Ground state of 16 particles with the Coulomb repulsion 1/r in a 2D harmonic trap

16 identical classical particles move in 2 dimensions, each with the energy U = ρ²/2 at distance ρ from the centre. Each of the 120 pairs adds v = 1/r, with r the straight-line distance. Enclose the lowest energy E₀ over all configurations.

Bounds, including the cost of any other n, are rounded outwards (lower ones down, upper ones up). Gaps come from the printed bounds.

The tangent in r² at r = 2.52 gives v ≥ 0.59523 − 0.031245r² (rounded outwards). As Σ_pairs r² ≤ 16 Σρ², each particle is left with U − 0.49992ρ² ≥ 0, and E₀ ≥ 71.4. A regular 16-gon at ρ = 1.95 has the distances 0.761, 1.492, 2.167, 2.758, 3.243, 3.603, 3.825, 3.9. Unrounded, they give v = 1.3143, 0.67003, 0.46153, 0.36262, 0.30838, 0.27754, 0.26143, 0.25641, with U = 1.90125, so E₀ ≤ 90.97.

The best of 600 numerical descents (5 mirror lines), with its particles grouped by ρ, and with distances and energies from the unrounded positions:
particles | ρ | azimuths φ (°) | nearest r | ΣU | Σv within
1 | 0 | – | 1.148 | 0 | 0
5 | 1.148 | 36 108 180 252 324 | 1.148 | 3.294 | 5.996
10 | 2.14 to 2.32 | 0 36 72 108 144 180 216 252 288 324 | 1.17 to 1.39 | 24.856 | 17.292
Pairs between rows add 4.356 (1 with 2), 4.496 (1 with 3), 24.159 (2 with 3). The total, verified and rounded up, gives E₀ ≤ 84.449.

Let K(x, x′) = Σ_m K_m(ρ, ρ′) cos m(φ − φ′). If each K_m is a positive semidefinite form in a few functions of ρ, then Σ_ij K, with i = j included, is a sum of squares. Subtracting it and sharing the one-body terms among the pairs gives E₀ ≥ 120 min [v − 2K(x, x′) + W(x) + W(x′)] with W = [U − K(x, x)]/15. With functions adapted to the trial configuration above, a semidefinite program picks K at sampled positions, and the minimum is then bounded rigorously on small cells, and far out by the growth of U. Its dual, the relaxed optimum, is a pair distribution that no configuration need have. The table gives its (uncertified) particle count and mean ρ in zones cut midway between the rows above. Gaps are relative to 16a|v′(a)| = 13.7, with a = 1.17 the median nearest distance.
functions for m = 0, 1, … | relaxed optimum | lower bound | gap | seconds
3 2 1 1 | 0.03 at 0.21, 5.69 at 1.1, 10.28 at 2.04 | 80.40 | 30% | 6.4
4 2 2 2 1 1 | 0.88 at 0.48, 2.89 at 0.79, 12.23 at 2.04 | 82.42 | 15% | 6.1
5 4 3 3 2 2 1 1 1 | 0.3 at 0.19, 4.52 at 0.95, 11.18 at 2.14 | 84.174 | 2.0% | 7.3
7 5 5 4 4 4 3 3 2 2 1 1 1 | 0.86 at 0.19, 5.11 at 1.13, 10.03 at 2.22 | 84.411 | 0.28% | 9.9
9 7 7 6 6 5 5 5 4 4 3 3 3 2 2 2 1 1 1 | 0.89 at 0.02, 5.14 at 1.14, 9.97 at 2.23 | 84.435 | 0.10% | 18

A harmonic costs nothing on a thin ring where its own sum vanishes. On the trial's largest row, the unrounded angles give Σ_ij cos m(φ − φ′) = 0, 0, 0, 0, 0, 0, 0, 0, 0, 100, 0, 0, 0, 0 for m = 1 to 14. Most of the best kernel's gap of 0.014 is lost in passing from sampled positions to whole cells.

The number n of particles with ρ < 0.5625 is 1 in the trial and 0.89 in the best kernel's relaxed optimum. Once n is fixed, pairs with two, one or no particles there can have separate minima. For n = 1 a new kernel gives 15 × 0.705855 + 105 × 0.70333 ≥ 84.437. One more kernel is made for n = 0 and one for n = 2 to 16 together (52 s in all), and each n takes the best bound from any kernel, the earlier ones included:
n | E, at least
0 | 84.464
1 | 84.437
2 | 84.540
3 | 84.692
4 to 16 | 84.874
Every ground state thus has n = 1, and any other n costs at least 0.015 more. In all, 84.437 ≤ E₀ ≤ 84.449, a gap of 0.088% against the tangent's 95%.